Temple and Schur bounds for Cu₂Cr₂ as an open chain of 4

Sites 1, 4 are Cu²⁺ (s = 1/2); sites 2, 3 are Cr³⁺ (s = 3/2). H = Σ J Sᵢ·Sⱼ over 3 bonds (model values, cm⁻¹):
J = 20 on 1–2, 3–4
J = 12 on 2–3
Bound E(S), the lowest energy of total spin S, and find the ground state's spin.

Bounds are rounded outwards (lower ones down, upper ones up), and the squared elements w and the terms of Schur's sum are rounded up. Errors and differences come from the printed numbers.

With S(…) summing spins, H is H₀ = 20 S₃·S₄ + 12 S(1,3,4)·S₂ plus V = 8 S₁·S₂ − 12 S₂·S₄. If S(3,4) and S(1,3,4) have spins a and b, H₀ has Kambe's levels ε = 10 a(a+1) − 6 b(b+1) + 6 S(S+1) − 67.5. Piece by piece,
  8 S₁·S₂ ≥ −8×(1/2)×(3/2 + 1) = −10
  −12 S₂·S₄ ≥ −12×(3/2)×(1/2) = −9
So V ≥ −10 − 9 = −19.

By Weyl, a sector's nth level is at least its nth ε − 19; ρ is this bound for n = 2. Its first Kambe state has ⟨H⟩ = η ≥ E, where each bond of V adds J × projection factors × the dot product of the groups it joins. V's squared elements w to other states follow from 6j symbols, and only nonzero ones are listed. Temple gives E ≥ η − Σw/(ρ − η) if η < ρ. The Schur complement gives E ≥ L if L < ρ and Σ w/(ε − 19 − L) ≤ η − L.

S = 1, 4 multiplets: (a, b) = (1, 3/2) at ε = −58, (2, 5/2) at −48, (1, 1/2) at −40, (2, 3/2) at −18.
  η = −58 + 8×(1/3)×(−11/4) − 12×(−1/6)×(−11/4) = −425/6, between −70.834 and −70.833, and ρ = −67.
  To (2, 5/2) at −48: w = 12²×27/80 = 48.6
  To (1, 1/2) at −40: w = (4×8 − 12)²×5/144 < 13.89
  To (2, 3/2) at −18: w = 12²×121/960 = 18.15
  Temple: E ≥ −70.834 − 80.64/3.833 ≥ −91.88, worse than Weyl's −77.
  Schur: L = −76.95 works, as 48.6/9.95 + 13.89/17.95 + 18.15/39.95 ≤ 4.885 + 0.774 + 0.455 = 6.114 ≤ 6.116.

S = 0, 2 multiplets: (a, b) = (1, 3/2) at ε = −70, (2, 3/2) at −30.
  η = −70 + 8×(1/3)×(−15/4) − 12×(−1/6)×(−15/4) = −87.5, and ρ = −49.
  To (2, 3/2) at −30: w = 12²×15/64 = 33.75
  Temple: E ≥ −87.5 − 33.75/38.5 ≥ −88.38.
  Schur: L = −88.36 works, as 33.75/39.36 ≤ 0.858 ≤ 0.86.

Diagonalization certifies −73.602 ≤ E(1) ≤ −73.601. Errors from that upper end, relative to η − E ≈ −70.833 + 73.601 = 2.768, with Schur and Ritz keeping the lowest Kambe states exactly:
  Weyl: ≥ −77 (123%)
  Temple: ≥ −91.88 (660%)
  1 state: ≥ −76.95 (121%), ≤ −70.833 (100%)
  2 states: ≥ −74.27 (24%), ≤ −72.52 (39%)
  3 states: ≥ −74.23 (23%), ≤ −72.94 (24%)
Second-order perturbation theory, −70.833 − 48.6/10 − 13.89/18 − 18.15/40 ≈ −76.92, is too low by 120% of η − E.

For other spins Weyl gives E(2) ≥ −53 from (1, 3/2), E(3) ≥ −17 from (1, 3/2), E(4) ≥ 41 from (2, 5/2). So S = 0 is lowest, by between −73.602 + 87.5 = 13.898 and −73.601 + 88.36 = 14.759 cm⁻¹.